A moment hierarchy for spins 1/2 on a 22-site fragment of the triangular lattice

All 22 sites have spin s = 1/2. H = Σ J Sᵢ·Sⱼ over 39 bonds:
J = 1 on the path 1–2–…–5, the path 10–11–…–14, 1–6, 2–7, 3–7, 3–8, 4–8, 5–9, 6–10, 7–8, 7–11, 7–12, 8–12, 8–13, 9–14, 10–15, 11–15, 11–16, 12–16, 12–17, 13–17, 13–18, 14–18, 15–16, 15–19, 16–17, 16–19, 17–18, 17–20, 18–20, 19–21, 20–22, 21–22
It has 4,194,304 states and 6 site symmetries. Enclose its ground-state energy E₀.

Bounds are rounded outwards (lower ones down, upper ones up). Gaps and percentages come from the printed bounds.

Luttinger–Tisza. As a matrix, J + diag(μ) ⪰ 0 for μ = 1.98 on {1,5,6,9,21,22}, 2.23 on {2,4,10,14,19,20}, 1.57 on {3,15,18}, 2.84 on {7,8,11,13,16,17} and 1.76 on {12}. Then H + ½Σ μSᵢ² is a sum of squares, and E₀ ≥ −½Σ μ s(s+1) = −½(6×1.98×0.75 + 6×2.23×0.75 + 3×1.57×0.75 + 6×2.84×0.75 + 1.76×0.75) ≥ −18.289. With s² instead, unentangled states have ⟨H⟩ ≥ −6.097.

Or split H into solvable pieces and their symmetry images, and add up the minima. S(A) sums the spins on the sites A:
  (1/2) S₂·S(1,3,7) ≥ −(1/2)×(1/2)×(3/2 + 1) = −5/8 [6 images]
  (1/2) S₁·S(2,6) ≥ −(1/2)×(1/2)×(1 + 1) = −1/2; likewise S₅·S(4,9), S₆·S(1,10), S₉·S(5,14), S₂₁·S(19,22) and S₂₂·S(20,21)
  (1/4) S(2,3,7)² ≥ (1/4)×(1/2)×(3/2) = 3/16; likewise S(3,4,8)², S(10,11,15)², S(13,14,18)², S(15,16,19)² and S(17,18,20)²
  (1/4) S(3,7,8)² ≥ (1/4)×(1/2)×(3/2) = 3/16; likewise S(11,15,16)² and S(13,17,18)²
  (1/8) S₇·S(8,11) ≥ −(1/8)×(1/2)×(1 + 1) = −1/8; likewise S₈·S(7,13), S₁₁·S(7,16), S₁₃·S(8,17), S₁₆·S(11,17) and S₁₇·S(13,16)
  (1/8) S(7,8,12)² ≥ (1/8)×(1/2)×(3/2) = 3/32; likewise S(11,12,16)² and S(12,13,17)²
  (3/8) S(7,11,12)² ≥ (3/8)×(1/2)×(3/2) = 9/32; likewise S(8,12,13)² and S(12,16,17)²
Pairs in several pieces get their full J: 2×1/2 = 1 on 1–2, 1–6, 2–3, 2–7, 3–7; 1/2 + 1/4 + 2×1/8 = 1 on 7–8; 3/4 + 2×1/8 = 1 on 7–11; 3/4 + 1/4 = 1 on 7–12 (and pairs equivalent by symmetry). Subtract the squares' s(s+1) terms, (45/4)×(3/4) = 135/16. So E₀ ≥ −6×5/8 − 6×1/2 + 6×3/16 + 3×3/16 − 6×1/8 + 3×3/32 + 3×9/32 − 135/16 = −105/8. Luttinger–Tisza's optimum would make 0.5 S₁·S(2,6) ≈ −0.74, below its minimum.

Singlets on 1–6, 2–7, 3–8, 4–5, 9–14, 10–15, 11–16, 12–17, 13–18, 19–21, 20–22 give E₀ ≤ −11×0.75 = −8.25.

Matrix-product states of spin 0 keeping 10, 30, 100 and 300 multiplets (5 s) certify E₀ ≤ −10.294, −10.418, −10.426 and −10.426. From below, minimize ⟨H⟩ over moments that obey ⟨O†O⟩ ≥ 0 for O in a growing span of operators, and two commutator conditions that any ground state meets. Quadratics are Sᵢ·Sⱼ, Sᵢ×Sⱼ and the symmetric traceless tensors SᵢᵃSⱼᵇ. Gaps are relative to the best trial energy, −10.426:
  the identity and the 22 spins, which is Luttinger–Tisza with the best μ (44 moments, <0.1 s): E₀ ≥ −18.242, gap 75%
  + quadratics on the 39 bonds (373 moments, 0.2 s): E₀ ≥ −11.417, gap 9.5%
  + quadratics on 96 pairs within distance 2 (1588 moments, 3 s): E₀ ≥ −11.126, gap 6.7%
  + ⟨[H, Sᵢ·Sⱼ×Sₖ]⟩ = 0 on connected sites (1588 moments, 2 s): E₀ ≥ −11.091, gap 6.4%
  + ⟨[O†, [H, O]]⟩ ≥ 0 on bonds (1588 moments, 2 s): E₀ ≥ −11.027, gap 5.8%
So −0.5013 ≤ E₀/22 ≤ −0.4739. Entanglement gains at least −6.097 + 10.426 = 4.329, and the enclosure's width, 0.601, is 14% of that.

The quadratics gain 7.116 in reaching −11.126. That bound falls to −11.193 (under 1% of the gain lost) without Sᵢ·Sⱼ, falls to −11.551 (6% of the gain lost) without Sᵢ×Sⱼ and falls to −11.135 (under 1% of the gain lost) without the tensors.

Uncertified mean ⟨Sᵢ·Sⱼ⟩ in the last relaxation (trial state in brackets), for 48 of the 231 pairs:
  distance 1: −0.466 (−0.470) on 6 pairs like 1–2, −0.461 (−0.429) on 3 pairs like 1–6, −0.320 (−0.308) on 6 pairs like 2–3, −0.203 (−0.173) on 6 pairs like 2–7, −0.135 (−0.114) on 6 pairs like 3–7, −0.315 (−0.305) on 3 pairs like 7–8, −0.319 (−0.300) on 3 pairs like 7–11
  distance 2: 0.144 (0.135) on 6 pairs like 1–3
  distance 3: −0.041 (−0.044) on 6 pairs like 1–4
  distance 4: 0.016 (0.028) on 3 pairs like 1–5
The pieces' gap of 26% arises as the trial state's unrounded correlations give 0.5 S₂·S(1,3,7) ≈ −0.48 against −0.625, 0.5 S₁·S(2,6) ≈ −0.45 against −0.5, 0.25 S(2,3,7)² ≈ 0.26 against 0.1875, 0.25 S(3,7,8)² ≈ 0.30 against 0.1875, 0.125 S₇·S(8,11) ≈ −0.08 against −0.125, 0.125 S(7,8,12)² ≈ 0.13 against 3/32 and 0.375 S(7,11,12)² ≈ 0.38 against 9/32.

With ⟨H⟩ at most the trial energy, quadratics and commutators certify that in any ground state ⟨Sᵢ·Sⱼ⟩, averaged over the 6 pairs like 3–7, is in [−0.387, 0.107], which leaves its sign open. Likewise S(S+1) ≤ 8.6, so the total spin is at most 2.